Error bounds on the N3–C4 spin correlation in isocytosine

Isocytosine, C₄H₅N₃O, has the SMILES Nc1nccc(=O)[nH]1, whose order numbers its heavy atoms. It is held planar, with these (y, z) in Å: N1 (−0.98, 2.07), C2 (−0.28, 0.91), N3 (1.04, 0.95), C4 (1.67, −0.25), C5 (1.06, −1.48), C6 (−0.38, −1.56), O7 (−1.10, −2.55), N8 (−0.98, −0.27), H on N1 (−1.99, 2.11), H on N1 (−0.46, 2.93). The other hydrogens lie on the outer bisectors, with C–H = 1.09 Å and N–H = 1.01 Å. Ĥ is the Coulomb Hamiltonian of 10 π electrons (48 more are frozen) in 8 orbitals: π₁² π₂² π₃² π₄² π₅² of Hartree–Fock (RHF) in cc-pVDZ, and the 3 virtual π combinations closest to the STO-3G space. Its rounded integrals define a finite-basis problem, not the continuum one. Energies are in mEh, with totals counted from E(RHF) = −392.650 Eh. The Fock levels are π₁ −635 (30% on N8), π₂ −538 (30% on O7), π₃ −460 (31% on N3), π₄ −431 (46% on N8), π₅ −316 (41% on C5), π₆ 199 (36% on C4), π₇ 255 (30% on C2) and π₈ 425. Percentages are uncertified weights of orbitals on atoms and, below, of vectors in excitations i → a of the RHF determinant (only the largest are listed).

ψ is the lowest of 1176 ¹A′ states (in Cs), and A is the N3–C4 spin correlation, the scalar product of the π spins on the two atoms. Operators are projected on these states. Atomic orbitals are the valence STO-3G functions, projected on the active orbitals and Löwdin-orthogonalized. Enclose ⟨A⟩ in ψ from the means E, a and standard deviations σ, Δ of Ĥ, A in trial states φ: configuration interaction truncated by excitation rank. A sharp floor under the second level may be used. Bounds are rounded outwards. Widths are taken from the printed bounds; other table entries, intermediate steps and diagnostics use unrounded values.

As an exception, ratios quoted in the text come from the printed numbers. Bounds on sin θ and the margin after ± are rounded up, and the worst-case cos θ down.

On the ¹A′ states, verified factorizations give A₋ = −0.75 ≤ A ≤ A₊ = 0.25. The determinant's Δ² = 0.284² is 8.4% π₃² → π₆ π₇, 8.2% π₃ → π₆ and 8.0% π₅ → π₈, and its σ² = 236² is 4.9% π₂² → π₇², 4.8% π₅² → π₈² and 4.6% π₅² → π₇². The second ¹A′ level (74% π₅ → π₆), rounded down, is β = 201. A verified Cholesky factorization of Ĥ − β plus a rank-one term proves that only ψ lies below it (this step needs the whole matrix, and is not timed below).

Write ψ = φ cos θ + χ sin θ, with χ ⊥ φ. Any admixture of levels above β adds to the spread of φ's energy, so (Temple, Eckart) tan θ ≤ σ/(β − E), which for CISD is 71.52/(201 + 56.1): at worst, sin θ = 0.268 and cos θ = 0.9634. If B ⪰ 0 has mean b in φ, Cauchy–Schwarz gives ⟨B⟩ ≥ ⟨ψ|B|φ⟩²/b ≥ (b cos θ − Δ sin θ)²/b for a positive bracket (Weinhold). Here a = −0.115 and Δ = 0.3253. For B = A + 0.75 the bracket is 0.635×0.9634 − 0.3253×0.268 = 0.525, so ⟨A⟩ ≥ −0.75 + 0.525²/0.635 ≈ −0.32. For B = 0.25 − A the bracket is 0.365×0.9634 − 0.3253×0.268 = 0.264, so ⟨A⟩ ≤ 0.25 − 0.264²/0.365 ≈ 0.06. Without Δ, the bound a ± (A₊ − A₋) sin θ = −0.115 ± 0.268 is 1.4 times as wide.

The same steps for each trial state, with the milliseconds taken to find it, give:
φ | dimension | ms | E | σ | a | Δ | sin θ ≤ | lower | upper
RHF | 1 | <0.1 | 0.0 | 236 | −0.093 | 0.284 | 0.762 | −0.69 | A₊
CISD | 136 | 0.9 | −56.1 | 71.5 | −0.115 | 0.325 | 0.268 | −0.32 | 0.06
CISDT | 466 | 9 | −57.3 | 62.2 | −0.115 | 0.328 | 0.235 | −0.29 | 0.04
CISDTQ | 901 | 70 | −59.3 | 10.1 | −0.117 | 0.332 | 0.0388 | −0.144 | −0.090
CISDTQ5 | 1126 | 130 | −59.4 | 7.05 | −0.117 | 0.333 | 0.0271 | −0.136 | −0.098

The RHF value, −0.0932, is first excluded by CISDTQ5, and that proves that correlation in this space lowers ⟨A⟩ by 0.004 to 0.043. ⟨A⟩ is negative, as CISDTQ is the first to prove. The width at CISDTQ5 is 162% of 0.0235, the distance from RHF's −0.0932 to the uncertified true −0.1167.

Diagonalization (uncertified) gives E₀ = −59.38 and ⟨A⟩ = −0.1167, and locates the slack. For some of the trial states, the table compares the bound on sin θ that an exact E₀ would allow with the true value, and then shows what the error χ is made of and how much it changes ⟨A⟩:
φ | E − E₀ | Eckart's √((E − E₀)/(β − E₀)) | true sin θ | χ | unsigned cosine of χ and (A − a)φ | linear term, sin 2θ ⟨χ, Aφ⟩ | ⟨A⟩ − a
CISD | 3.2 | 0.12 | 0.051 | 44% quadruples | 0.055 | −0.0018 | −0.0019
CISDT | 2.1 | 0.090 | 0.036 | 88% quadruples | 0.070 | −0.0016 | −0.0017
CISDTQ | 0.039 | 0.013 | 0.0040 | 60% 5-fold excitations | 0.012 | −3.2×10⁻⁵ | −3.2×10⁻⁵
CISDTQ5 | 0.017 | 0.0081 | 0.0024 | 98% 6-fold excitations | 0.011 | −1.8×10⁻⁵ | −1.7×10⁻⁵

At CISDT, the bound on sin θ is 6.5 times the truth: it allows for an error only 260 above E₀, while the root-mean-square excitation is 1740. For CISDT, (A − a)φ is 66% doubles and χ mainly quadruples, and taking the two as parallel overstates the linear term 14-fold.

With CISDTQ5's sin θ ≤ 0.0271, the same quantity at some other places is bounded too:
place | range | RHF | a | Δ | lower | upper
N1–C2 | [−0.75, 0.25] | −0.088 | −0.087 | 0.241 | −0.101 | −0.073
C2–N3 | [−0.75, 0.25] | −0.158 | −0.222 | 0.362 | −0.243 | −0.202
C4–C5 | [−0.75, 0.25] | −0.239 | −0.339 | 0.383 | −0.361 | −0.318
C5–C6 | [−0.75, 0.25] | −0.064 | −0.072 | 0.313 | −0.090 | −0.054
C6–O7 | [−0.75, 0.25] | −0.219 | −0.294 | 0.367 | −0.315 | −0.274
C6–N8 | [−0.75, 0.25] | −0.056 | −0.065 | 0.251 | −0.079 | −0.050
C2–N8 | [−0.75, 0.25] | −0.09 | −0.106 | 0.283 | −0.123 | −0.091

This proves the order C4–C5 < C6–O7 < C2–N3 < {N3–C4, C2–N8, N1–C2, C5–C6, C6–N8}.

Varying N1–C2 (moving its two sides rigidly), with new orbitals, CISDTQ5 gives:
N1–C2 | β − E | σ | sin θ ≤ | range | a | Δ | lower | upper
1.20 Å | 266 | 6.23 | 0.0235 | [−0.75, 0.25] | −0.120 | 0.326 | −0.136 | −0.104
1.35 Å | 260 | 7.05 | 0.0271 | [−0.75, 0.25] | −0.117 | 0.333 | −0.136 | −0.098
1.50 Å | 257 | 7.74 | 0.0301 | [−0.75, 0.25] | −0.115 | 0.337 | −0.136 | −0.094
1.60 Å | 256 | 8.12 | 0.0318 | [−0.75, 0.25] | −0.114 | 0.340 | −0.137 | −0.092